Ternary alloy on the trillium lattice: how to share the energy among clusters

The infinite trillium lattice has sites (2,1,−1), (0,0,0), (−1,2,1), (1,−1,2), repeated with periods (4,0,0), (0,4,0) and (0,0,4), with metric R² = x² + y² + z². Each site holds an atom X, Y or Z. An X or Y has the energy −μ, and a pair of them has V, labelled by its symmetry class and species. Z has no energy.

class | R² | example | pairs per site
1 | 6 | (2,1,−1) to (0,0,0) | 3

Bound the ground-state energy per site, E₀, for (V₁_XX, V₁_YY, V₁_XY, μ_X, μ_Y) = (6, 4, 2, 14, 11), (2, 2, −1, 4, 1) and (4, 1, 3, 5, 4).

With θ and P the fractions of sites and of ordered pairs that hold those species, the energy per site is E = 3V₁_XX P₁_XX + 3V₁_YY P₁_YY + 6V₁_XY P₁_XY − μ_X θ_X − μ_Y θ_Y. If a cluster's energy ε averages to E over its symmetry images, then E₀ ≥ min ε. Equal shares divide each coefficient by the number of such terms in the cluster. Optimized shares, from a linear program, move weight between terms that are congruent under the lattice's symmetries. Consistent marginals also allow differences of congruent products that are not in H, which average to zero too. Every bound is checked exactly on all states. The clusters need not be nested, and a site's letter also stands for its value.

sites | cluster | terms in θ_X, θ_Y, P₁_XX, P₁_YY, P₁_XY | states up to symmetry
3 | a (−2,1,−1), b (0,0,0), c (−1,2,1) | 3, 3, 3, 3, 6 | 10
4 | a (2,1,−1), b (0,0,0), c (−1,2,1), d (1,−1,2) | 4, 4, 3, 3, 6 | 33
6 | a (4,0,−4), b (3,−2,−3), c (5,−1,−2), d (0,4,0), e (−1,2,1), f (1,3,2) | 6, 6, 6, 6, 12 | 138
7 | a (1,−1,−2), b (−2,1,−1), c (2,1,−1), d (0,0,0), e (−1,−2,1), f (−1,2,1), g (1,−1,2) | 7, 7, 9, 9, 18 | 414

The 3-site cluster can be checked by hand. The table below lists its states up to symmetry, with their sums of the terms in θ_X, θ_Y, P₁_XX, P₁_YY, P₁_XY, and their energies.
For (6, 4, 2, 14, 11), equal shares for (θ_X, θ_Y, P₁_XX, P₁_YY, P₁_XY) are (−14/3, −11/3, 6, 4, 2), which gives ε₁ ≥ −19/3.
For (2, 2, −1, 4, 1), equal shares are (−4/3, −1/3, 2, 2, −1), which gives ε₂ ≥ −3.
For (4, 1, 3, 5, 4), equal shares are (−5/3, −4/3, 4, 1, 3), which gives ε₃ ≥ −5/3.

abc | sums of its terms | 3ε₁ | 3ε₂ | 3ε₃
ZZZ | 0, 0, 0, 0, 0 | 0 | 0 | 0
ZZX | 1, 0, 0, 0, 0 | −14 | −4 | −5
ZZY | 0, 1, 0, 0, 0 | −11 | −1 | −4
ZXX | 2, 0, 1, 0, 0 | −10 | −2 | 2
ZXY | 1, 1, 0, 0, 1 | −19 | −8 | 0
ZYY | 0, 2, 0, 1, 0 | −10 | 4 | −5
XXX | 3, 0, 3, 0, 0 | 12 | 6 | 21
XXY | 2, 1, 1, 0, 2 | −9 | −9 | 16
XYY | 1, 2, 0, 1, 2 | −12 | −6 | 8
YYY | 0, 3, 0, 3, 0 | 3 | 15 | −3

For (6, 4, 2, 14, 11), take species Y where z ≡ 0 mod 3; species X for 2; otherwise species Z (12-site cell). Its moments (θ_X, θ_Y, P₁_XX, P₁_YY, P₁_XY) are (1/3, 1/3, 0, 0, 1/6), so E₀ ≤ −19/3. The table gives a lowest state of each cluster under equal shares, and its lower bounds. Gaps, in brackets, are relative to the ordering energy (a uniformly random configuration’s energy minus this one’s), −11/3 + 19/3 = 8/3. Consistent marginals gain nothing over optimized shares on these clusters. An entry “same” repeats the bound to its left.

sites | lowest state | equal | optimized
3 | ZXY | −19/3 | same
4 | XZXX | −21/2 (156%) | −7 (25%)
6 | ZXYZXY | −19/3 | same
7 | XXYZXYY | −61/7 (89%) | −19/3

So E₀ = −19/3. On 4 sites equal shares pick XZXX, which, averaged over the cluster's symmetries, gives ⟨bˣ⟩ = 0 but ⟨aˣ⟩ = 1 (aˣ is 1 if a holds X, and otherwise 0), although these are congruent.

For (2, 2, −1, 4, 1), take species Y where z ≡ 0 mod 3; otherwise species X (12-site cell). Its moments are (2/3, 1/3, 1/3, 0, 1/3), so E₀ ≤ −3. Gaps, in brackets, are relative to the ordering energy, −1 + 3 = 2. Consistent marginals gain nothing over optimized shares on these clusters.

sites | lowest state | equal | optimized
3 | XXY | −3 | same
4 | XYXX | −25/4 (163%) | −11/2 (125%)
6 | XXYXXY | −3 | same
7 | XXXYXXX | −25/7 (29%) | −3

So E₀ = −3. On 4 sites equal shares pick XYXX, which gives ⟨aˣbʸ⟩ = 1 but ⟨aʸbˣ⟩ = 0.

For (4, 1, 3, 5, 4), take species Z where z ≡ 0 mod 3; otherwise species Y (12-site cell). Its moments are (0, 2/3, 0, 1/3, 0), so E₀ ≤ −5/3. Gaps, in brackets, are relative to the ordering energy, 2/3 + 5/3 = 7/3. Consistent marginals gain nothing over optimized shares on these clusters.

sites | lowest state | equal | optimized
3 | ZZX | −5/3 | same
4 | XZXX | −15/4 (89%) | −5/2 (36%)
6 | ZZXZZX | −5/3 | same
7 | YYYZYYY | −17/7 (33%) | −5/3

So E₀ = −5/3.

The linear programs for the two largest clusters took 0.06 s on 6 sites and 0.1 s on 7 sites.